Bounds from closed walks for the attractive Hubbard model on a chain with four-rings, hexagons and five sites per cell at n = 1

Spin-½ electrons move on an infinite one-dimensional lattice with sites A, B, C, D and E in each cell. Each cell's bonds, with the far end's cell offset in brackets, are of four types:
  α: A–C, B–D
  β: A–D, B–C
  γ: C–E, D–E
  δ: C–A(1), D–B(1)
Coordination numbers are 3 for A and B, 4 for C and D, and 2 for E.

  H = −Σ_bonds t T_ij + Σ_sites U d_i,

with T_ij = Σ_σ (c†_iσ c_jσ + h.c.), n_i = n_i↑ + n_i↓ and d_i = n_i↑ n_i↓. Here t = 1 and U = −3. There is n = 1 electron per site, and e is the ground-state energy per site. What do closed walks prove about e and ⟨d⟩?

Bounds are rounded outwards (lower ones down, upper ones up). Gaps come from the printed bounds, as does the percentage after “at least”, which is rounded down.

The Langer–Mattis bound. The lattice is bipartite, with A, B and E on one side and C and D on the other, so averaging over particle–hole conjugation makes every ⟨n_iσ⟩ = ½. Then b_iσ = (2n_i,−σ − 1)c_iσ has {b, b†} = 1 and ⟨{c, b†}⟩ = 0, so c and b obey Pauli's principle as two orbitals would. Since d = (c†b + b†c)/4 + n_σ/2, H is quadratic in them apart from U/4 per site, and a level ε of the hopping matrix gives the block [[ε, −0.375], [−0.375, 0]] for each spin. Filling the negative levels gives
  e ≥ −0.75 − avg √(ε² + 0.5625),
where avg is the mean over that matrix's spectrum. The Fermi sea in a staggered potential ±Δ, averaged over its sign, has ⟨d_i⟩ = ¼ + m_i², m_i being its staggered shift of ⟨n_i↑⟩. With |U|m² ≥ 2Δm − Δ²/|U|,
  e ≤ −0.75 + Δ²/3 − avg √(ε² + Δ²).

At wave number k the levels solve ε⁵ − (8 + 4 cos k)ε³ + (7 + 4 cos k)ε = 0. Let w count the walks of j steps to each site. Then Σw², averaged over the start, is M_2j = avg ε^2j.
  From A (and likewise B), by j:
    1: 1 on C(−1), C, D. Σw² = 3.
    2: 3 on A; 2 on B, E; 1 on A(−1), B(−1), E(−1), A(1), B(1). Σw² = 22.
    3: 8 on C, D; 6 on C(−1); 5 on D(−1); 2 on C(1), D(1); 1 on C(−2), D(−2). Σw² = 199.
    4: 22 on A; 21 on B; 16 on E; 12 on A(−1), B(−1), A(1), B(1); 11 on E(−1); 4 on E(1); 2 on A(−2), B(−2), E(−2), A(2), B(2). Σw² = 1914.
    5: 71 on C, D; 57 on C(−1); 56 on D(−1); 30 on C(1), D(1); 18 on C(−2), D(−2); 4 on C(2), D(2); 2 on C(−3), D(−3). Σw² = 18955.
  From C (and likewise D), by j:
    1: 1 on A, B, E, A(1). Σw² = 4.
    2: 4 on C; 3 on D; 1 on C(−1), D(−1), C(1), D(1). Σw² = 29.
    3: 8 on A, B; 7 on E; 6 on A(1); 5 on B(1); 2 on A(−1), B(−1), E(−1), E(1); 1 on A(2), B(2). Σw² = 256.
    4: 29 on C; 28 on D; 14 on C(−1), D(−1), C(1), D(1); 2 on C(−2), D(−2), C(2), D(2). Σw² = 2425.
    5: 71 on A, B; 57 on E, A(1); 56 on B(1); 30 on A(−1), B(−1); 28 on E(−1), E(1); 18 on A(2), B(2); 4 on A(−2), B(−2), E(−2), E(2); 2 on A(3), B(3). Σw² = 23804.
    6: 256 on C; 255 on D; 159 on C(−1), D(−1), C(1), D(1); 42 on C(−2), D(−2), C(2), D(2); 4 on C(−3), D(−3), C(3), D(3). Σw² = 238805.
  From E, by j:
    1: 1 on C, D. Σw² = 2.
    2: 2 on A, B, E; 1 on A(1), B(1). Σw² = 14.
    3: 7 on C, D; 2 on C(−1), D(−1), C(1), D(1). Σw² = 114.
    4: 16 on A, B; 14 on E; 11 on A(1), B(1); 4 on A(−1), B(−1), E(−1), E(1); 2 on A(2), B(2). Σw² = 1022.
    5: 57 on C, D; 28 on C(−1), D(−1), C(1), D(1); 4 on C(−2), D(−2), C(2), D(2). Σw² = 9698.
    6: 142 on A, B; 114 on E; 113 on A(1), B(1); 60 on A(−1), B(−1); 56 on E(−1), E(1); 36 on A(2), B(2); 8 on A(−2), B(−2), E(−2), E(2); 4 on A(3), B(3). Σw² = 95214.
Carried on to j = 6, this gives M_2 = (2 × 3 + 2 × 4 + 2)/5 = 3.2, M_4 = (2 × 22 + 2 × 29 + 14)/5 = 23.2, M_6 = (2 × 199 + 2 × 256 + 114)/5 = 204.8, M_8 = (2 × 1914 + 2 × 2425 + 1022)/5 = 1940, M_10 = 19043.2 and M_12 = 191044.

In x = ε², the square root has negative even derivatives and positive odd ones. So Gauss's quadrature overestimates its mean, and Radau's, with an extra node at x = 0, underestimates it.
  One Gauss node, at M_2: e ≥ −0.75 − √(3.2 + 0.5625) ≥ −2.6898.
  One Radau node, at M_4/M_2 = 7.25 with weight M_2²/M_4 = 64/145, and Δ = 1.1: −0.75 + 121/300 − (81/145) × 1.1 − (64/145)√(7.25 + 1.21) gives e ≤ −2.2449.
More nodes are zeros of the orthogonal polynomials P_(j+1) = εP_j − a_j P_(j−1), with a_j = 3.2, 4.05, 305/108, 3892/1647, 188448/59353, ≈2.4841. Numbers marked ≈ are rounded from exact fractions, which the later steps use. Each sum is of weight × square root, and its bound is certified from unrounded values.
  Gauss, to M_6: 27x² − 272x + 244 = 0 at 0.995415 and 9.078659; 0.727265 × 1.248165 + 0.272735 × 3.105022 ≈ 1.754595, so e ≥ −2.5046.
  Radau, to M_8, Δ = 0.96: 183x² − 2276x + 4789 = 0 at 2.68286 and 9.75430; 0.36571 × 0.96000 + 0.42241 × 1.89854 + 0.21188 × 3.26740 ≈ 1.84534, so e ≤ −2.2881.
  Gauss, to M_10: 8757x³ − 136716x² + 509263x − 251264 = 0 at 0.58048, 4.85902 and 10.17270; 0.59765 × 1.06910 + 0.23335 × 2.32842 + 0.16900 × 3.27646 ≈ 1.73601, so e ≥ −2.4861.
  Radau, to M_12, Δ = 0.92: 1963x³ − 35523x² + 174805x − 183933 = 0 at 1.44015, 6.25585 and 10.40028; 0.25373 × 0.92000 + 0.42770 × 1.51213 + 0.17595 × 2.66500 + 0.14262 × 3.35361 ≈ 1.82737, so e ≤ −2.2952.
Walks of 16 steps give −2.4819 ≤ e ≤ −2.2963, and of 24 steps give −2.4795 ≤ e ≤ −2.2964, and of 32 steps give −2.4794 ≤ e ≤ −2.2964, in <0.1 s. By Radau's rule the lower formula is at most −2.4793.

Anderson's bound instead spreads one cell of H − μN over equivalent terms of an operator h on the sites A0 B0 C0 D0 E0 A1, numbered from 1, and takes its lowest level over all particle numbers. Sites are named by position, so B1 is site B of cell 1. The best weights, at μ = −1.5, round to
  h = −1.62 T_13 − 0.38 T_24 − 0.37 T_14 − 1.63 T_23 − 1.52 T_35 − 0.48 T_45 − 2 T_36 − 0.81 d_1 − 0.82 d_2 − 4.37 d_6 − 6.66 d_3 + 0.66 d_4 − 3 d_5 + 0.4 n_1 + 0.41 n_2 + 2.19 n_6 + 3.33 n_3 − 0.33 n_4 + 1.5 n_5.
With 0, 1, 2, … electrons the lowest levels are about 0.00, −1.64, −4.64, −5.06, −5.133, −5.06, −5.136, −5.06, −5.138, −5.06, −4.64, −1.64, 0.00. The proved minimum gives e ≥ [−5.1381 − 1.5 × 5]/5 ≥ −2.5277. A separate certificate, not shown, has less rounded coefficients, and its own minimum over all particle numbers gives −2.5271.
Below, U varies, and the best bounds' gap is relative to U/2 minus the upper bound.
U | Langer–Mattis | cluster | upper bound | gap
−0.75 | −1.6697 | −1.7614 | −1.6317 | 3.0%
−1.5 | −1.9234 | −1.9998 | −1.8354 | 8.1%
−3 | −2.4794 | −2.5271 | −2.2964 | 23%
−6 | −3.7228 | −3.7081 | −3.4833 | 47%
−12 | −6.4586 | −6.4011 | −6.2593 | 55%
The cluster is better at U = −6 and −12. At large |U| the two formulas tend to U/2 − 6.4/|U| and U/2 − 3.2/|U|.

At U = −3, a matrix-product state of bond dimension 100 improves the upper bound to −2.3769, so at least 43% of the gap between the two 32-step bounds lies on the upper side. Thus −2.4794 ≤ e ≤ −2.3769. The lower bound comes from walks of 32 steps, by a separate certificate that is not shown. Since e is concave in U with slope ⟨d⟩, the chord to U = −0.75 gives ⟨d⟩ ≥ (−1.6697 + 2.3769)/2.25 ≥ 0.314, and that to U = −6 gives ⟨d⟩ ≤ (−2.3769 + 3.7081)/3 ≤ 0.444. Uncertified, the lower formula's slope is 0.389, and the best trial state has 0.354.